A sum of squares for eight Pauli strings on four qubits

Each site has a spin ½ with Pauli matrices X, Y, Z, and a string is a product of these. Enclose the lowest eigenvalue E₀ of
  (a) H = −X₄ − X₁Z₂ − Z₁Z₂ + Y₁Z₂ + X₁X₄ + Z₂X₃ + X₂Z₃ + Y₁X₂Z₄
  (b) H = 2X₄ + X₁Z₂ − Z₁Z₂ − Y₁Z₂ + 2X₁X₄ + 2Z₂X₃ + X₂Z₃ − 2Y₁X₂Z₄

Bounds are rounded outwards (lower ones down, upper ones up). Unless stated otherwise, percentages come from the rounded numbers as printed.

(a) Giving each term its own lowest eigenvalue, E₀ ≥ −8. The aim is to write the energy as a constant plus squares A†A, whose means cannot be negative. In A†A, two strings with real coefficients leave a cross term only if they commute, and a relative factor i reverses that. Take
  A₁ = 1 − 3Z₁Z₂ + iX₁ + 2iY₁ − 2iZ₁Y₂Z₃
    A₁†A₁ = 19 − 6Z₁Z₂ + 6Y₁Z₂ − 12X₁Z₂ + 12X₂Z₃
  A₂ = 6 + 3Y₁Z₂ + 6X₁X₄ − 2iX₁ + 2iY₁Z₂X₄
    A₂†A₂ = 89 + 36Y₁Z₂ + 72X₁X₄ − 36Z₁Z₂
  A₃ = 9 − 4X₄ + 4Z₂X₃ + 4Y₁X₂Z₄
    A₃² = 129 − 72X₄ + 72Z₂X₃ + 72Y₁X₂Z₄ − 32Z₂X₃X₄
Let W = 6A₁†A₁ + A₂†A₂ + A₃², and compare it with the energy term by term:
operator | coefficient in W | in 72H
X₄ | −72 | −72
X₁Z₂ | 6·(−12) = −72 | −72
Z₁Z₂ | 6·(−6) − 36 = −72 | −72
Y₁Z₂ | 6·6 + 36 = 72 | 72
X₁X₄ | 72 | 72
Z₂X₃ | 72 | 72
X₂Z₃ | 6·12 = 72 | 72
Y₁X₂Z₄ | 72 | 72
Z₂X₃X₄ | −32 | 0
1 | 6·19 + 89 + 129 = 332 | 0
So 72H = W − 332 + 32Z₂X₃X₄. As ⟨W⟩ ≥ 0 and no string's mean exceeds 1 in size, E₀ ≥ (−332 − 32)/72 = −91/18 ≥ −5.0556.

For an upper bound, start from the state with X₁ = Z₂ = −1, X₃ = X₄ = 1. With c = cos θ and s = sin θ, U = exp(iθG/2) has U†PU = cP + i·sPG if P anticommutes with G. Apply U in turn for
  G = X₁Y₂Z₃, c₁ = 21/29, s₁ = 20/29
  G = Y₁X₂Y₄, c₂ = 15/17, s₂ = −8/17
  G = Y₁Z₂X₄, c₃ = 12/13, s₃ = −5/13
  G = Z₁Z₂X₄, c₄ = 24/25, s₄ = −7/25
Only products of the fixed strings have nonzero means in the starting state, so ⟨X₄⟩ = c₂ = 15/17, ⟨X₁Z₂⟩ = c₁c₃c₄ = 6048/9425, ⟨Z₁Z₂⟩ = −s₃ = 5/13, ⟨Y₁Z₂⟩ = c₃s₄ = −84/325, ⟨X₁X₄⟩ = −c₃c₄ = −288/325, ⟨Z₂X₃⟩ = −c₂ = −15/17, ⟨X₂Z₃⟩ = −s₁c₃c₄ = −1152/1885, ⟨Y₁X₂Z₄⟩ = s₂c₄ = −192/425. This gives ⟨H⟩ = −15/17 − 6048/9425 − 5/13 − 84/325 − 288/325 − 15/17 − 1152/1885 − 192/425 ≤ −4.9985.

Hence −5.0556 ≤ E₀ ≤ −4.9985, a gap of 1.1% of the trial energy's depth below the spectrum's mean (at 0). Numerically (uncertified) E₀ ≈ −5.0180, so the lower bound has 66% of the slack. Of the unrounded lower bound's slack in the ground state, in shares rounded to add up, the squares in turn hold 20%, 56%, 24%, and the leftover terms 0%.

(b) Term by term, E₀ ≥ −12. Take
  A₁ = 9 − 2Z₁Z₂ − 2Y₁Z₂ + 8X₁X₄
    A₁² = 153 − 36Z₁Z₂ − 36Y₁Z₂ + 144X₁X₄
  A₂ = 1 − 3Y₁Z₂ + iX₁ + 2iZ₁ − 2iY₁Y₂Z₃
    A₂†A₂ = 19 − 6Y₁Z₂ − 6Z₁Z₂ + 12X₁Z₂ + 12X₂Z₃
  A₃ = 9 + 4X₄ + 4Z₂X₃ − 4Y₁X₂Z₄
    A₃² = 129 + 72X₄ + 72Z₂X₃ − 72Y₁X₂Z₄ + 32Z₂X₃X₄
Let W = A₁² + 6A₂†A₂ + 2A₃²:
operator | in W | in 72H
X₄ | 2·72 = 144 | 144
X₁Z₂ | 6·12 = 72 | 72
Z₁Z₂ | −36 + 6·(−6) = −72 | −72
Y₁Z₂ | −36 + 6·(−6) = −72 | −72
X₁X₄ | 144 | 144
Z₂X₃ | 2·72 = 144 | 144
X₂Z₃ | 6·12 = 72 | 72
Y₁X₂Z₄ | 2·(−72) = −144 | −144
Z₂X₃X₄ | 2·32 = 64 | 0
1 | 153 + 6·19 + 2·129 = 525 | 0
So 72H = W − 525 − 64Z₂X₃X₄. Thus E₀ ≥ (−525 − 64)/72 = −589/72 ≥ −8.1806.

For an upper bound, start from the state with X₁ = X₃ = 1, Z₂ = X₄ = −1. Apply U in turn for
  G = Y₁X₂Y₄, c₁ = 15/17, s₁ = −8/17
  G = X₁Y₂Z₃, c₂ = 21/29, s₂ = −20/29
  G = Y₁Z₂X₄, c₃ = 24/25, s₃ = −7/25
  G = Z₁Z₂X₄, c₄ = 40/41, s₄ = 9/41
Then ⟨X₄⟩ = ⟨Z₂X₃⟩ = −c₁ = −15/17, ⟨X₁Z₂⟩ = −c₂c₃c₄ = −4032/5945, ⟨Z₁Z₂⟩ = −s₃ = 7/25, ⟨Y₁Z₂⟩ = c₃s₄ = 216/1025, ⟨X₁X₄⟩ = −c₃c₄ = −192/205, ⟨X₂Z₃⟩ = s₂c₃c₄ = −768/1189, ⟨Y₁X₂Z₄⟩ = −s₁c₄ = 320/697. This gives ⟨H⟩ = 2·(−15/17) − 4032/5945 − 7/25 − 216/1025 + 2·(−192/205) + 2·(−15/17) − 768/1189 − 2·(320/697) ≤ −8.1356.

Hence −8.1806 ≤ E₀ ≤ −8.1356, a gap of 0.55% of the trial energy's depth below the spectrum's mean (at 0). Numerically E₀ ≈ −8.1528, so the lower bound has 62% of the slack. The squares hold 33%, 43%, 24%, and the leftover terms 0%.